Cutting a 10-site piece of the triangular lattice into fragments: lower bounds in the Hubbard model

The sites, with one orbital each, lie on a triangular grid:

   1       2       3
 4   5   6   7   8   9
          10

The 13 nearest-neighbour bonds are 4–5–6–7–8–9, 1–4, 1–5, 2–6, 2–7, 3–8, 3–9, 6–10 and 7–10. The Hamiltonian is H = −Σ tᵢⱼhᵢⱼ + U Σ nᵢ↑nᵢ↓, where hᵢⱼ = Σσ (c†ᵢσ cⱼσ + h.c.) hops along a bond. The hopping tᵢⱼ is 0.5 on 2–6, 2–7, 6–10 and 7–10, and 1 on the other bonds, with U = 8.

We bound E₀, the lowest energy of this finite lattice model with five electrons, using interacting pieces of at most five sites.

Bounds are rounded outwards (lower ones down, upper ones up), unless marked “about”. Gaps and percentages come from the printed numbers.

From above, the best determinant found gives −6.129 and a Lanczos vector of spin 1/2 over 5400 determinants gives E₀ ≤ −7.938, with a hopping energy of −8.96. For a lower bound, put xᵢ = nᵢ − 1 and qᵢ = xᵢ²/2. Since Σxᵢ = −5, the on-site terms equal 8Σqᵢ − 20, and any multiple μ(Σxᵢ + 5) can be subtracted. If H is cut into pieces, E₀ is at least the sum of their lowest eigenvalues, each taken over all electron numbers N and spins S (Anderson's bound).

Start with the triangles with linking pieces. A linking piece is a bond that those rings miss, with its neighbours if that makes at most six. Each term is shared equally among those of the six pieces that contain it. Here μ = −4.8, which leaves a constant of 4. Like pieces share a row.

piece | how many | N, S | energy ≥
−(h₁₄ + h₁₅ + h₄₅) + 8(q₁ + q₄) + 4q₅ + 4.8(x₁ + x₄) + 2.4x₅ | 2 | 2, 0 | −3.58716
−0.5(h₂₆ + h₂₇ + h₆₇) + 8q₂ + (8/3)(q₆ + q₇) + 4.8x₂ + 1.6(x₆ + x₇) | 2 | 1, 1/2 | −1.92576
−h₅₆ + 4q₅ + (8/3)q₆ + 2.4x₅ + 1.6x₆ | 2 | 1, 1/2 | −1.33556

So E₀ ≥ 4 − 2×3.58716 − 2×1.92576 − 2×1.33556 = −9.69696. The pieces' ground states disagree: ⟨q₅⟩ is 0.166 in {1, 4, 5} but 0.267 in {5, 6} (the symmetry-averaged trial state has 0.220). Moving a little of a term to the piece where it contributes the higher energy raises the sum.

The next table tunes the shares, then adds a free-electron piece that spans the whole graph (its minimum is −Σ|one-electron levels|), and then lets overlapping pieces trade terms Sᵢ·Sⱼ, xᵢxⱼ and longer hops that cancel in the sum. Each entry has its own tuned μ. A piece that lies inside a larger one is dropped.

pieces | how many | sites in each | equal | tuned | free piece | trades | gap/hopping energy | seconds
bonds | 13 | 2 | −11.069 | −11.001 | −10.035 | −10.035 | 23% | 0.7
stars (a site and its neighbours) | 4 | 4–5 | −9.036 | −8.572 | −8.572 | −8.343 | 4.5% | 1.2
connected triples | 16 | 3 | −10.132 | −9.157 | −9.015 | −8.590 | 7.3% | 1.2
triangles with linking pieces | 6 | 2–3 | −9.697 | −9.334 | −9.064 | −9.064 | 13% | 0.4
connected sets of four | 22 | 4 | −10.117 | −8.854 | −8.767 | −8.318 | 4.2% | 3.3
fused triangles (joined in pairs where they share a bond) with linking pieces | 5 | 2–4 | −9.681 | −9.277 | −9.030 | −9.025 | 12% | 0.5

For the connected sets of four, the three steps remove 58%, 4% and 21% of the equal shares' gap. Without the free piece, the tuned bonds do worse than simply dropping U, which gives about −10.47.

Here is a whole certificate on the stars, with the shares from the column “trades” rounded. Here μ = −4.47, which leaves a constant of 2.35. Copies are images under the symmetries of H. A piece's slack is its mean in the symmetry-averaged trial state less its bound.

piece | copies | N, S | energy ≥ | slack
−0.97h₁₄ − 0.87(h₁₅ + h₄₅) + 0.15(h₁₆ + h₄₆) − 0.57h₅₆ + 8(q₁ + q₄) + 7.87q₅ + 0.74q₆ + 4.49(x₁ + x₄) + 4.27x₅ + 0.28x₆ − 0.1x₅x₆ − 0.13S₅·S₆ | 2 | 3, 1/2 | −3.007 | 0.054
0.13(h₂₅ + h₅,₁₀) − 0.4(h₂₆ + h₆,₁₀) + 0.02(h₂₇ + h₇,₁₀) − 0.02h₂,₁₀ − 0.42h₅₆ + 0.1h₅₇ − 0.39h₆₇ + 4(q₂ + q₁₀) + 0.13q₅ + 6.13q₆ + 1.13q₇ + 2.21(x₂ + x₁₀) + 0.22x₅ + 3.73x₆ + 0.44x₇ + 0.09(x₂x₆ + x₆x₁₀) − 0.09(x₂x₇ + x₇x₁₀) + 0.1x₅x₆ + 0.2(S₂·S₆ + S₆·S₁₀) − 0.2(S₂·S₇ + S₇·S₁₀) + 0.13S₅·S₆ | 2 | 2, 0 | −1.523 | 0.035
−0.03(h₁₄ + h₃₉) − 0.13(h₁₅ + h₂₅ + h₂₈ + h₃₈ + h₄₅ + h₅,₁₀ + h₈₉ + h₈,₁₀) − 0.15(h₁₆ + h₃₇ + h₄₆ + h₇₉) − 0.12(h₂₆ + h₂₇ + h₆,₁₀ + h₇,₁₀) + 0.04h₂,₁₀ − 0.01(h₅₆ + h₇₈) − 0.1(h₅₇ + h₆₈) − 0.22h₆₇ − 0.02(x₁ + x₃ + x₄ + x₅ + x₈ + x₉) + 0.05(x₂ + x₁₀) + 0.02(x₆ + x₇) | 1 | free | −1.685 | 0.279

So E₀ ≥ 2.35 − 2×3.007 − 2×1.523 − 1.685 = −8.395. The slacks of all copies add up to 0.457, which is this certificate's gap, and 61% of that lies in the free piece. The best entry in the table of all the cuts gives −8.318 ≤ E₀ ≤ −7.938.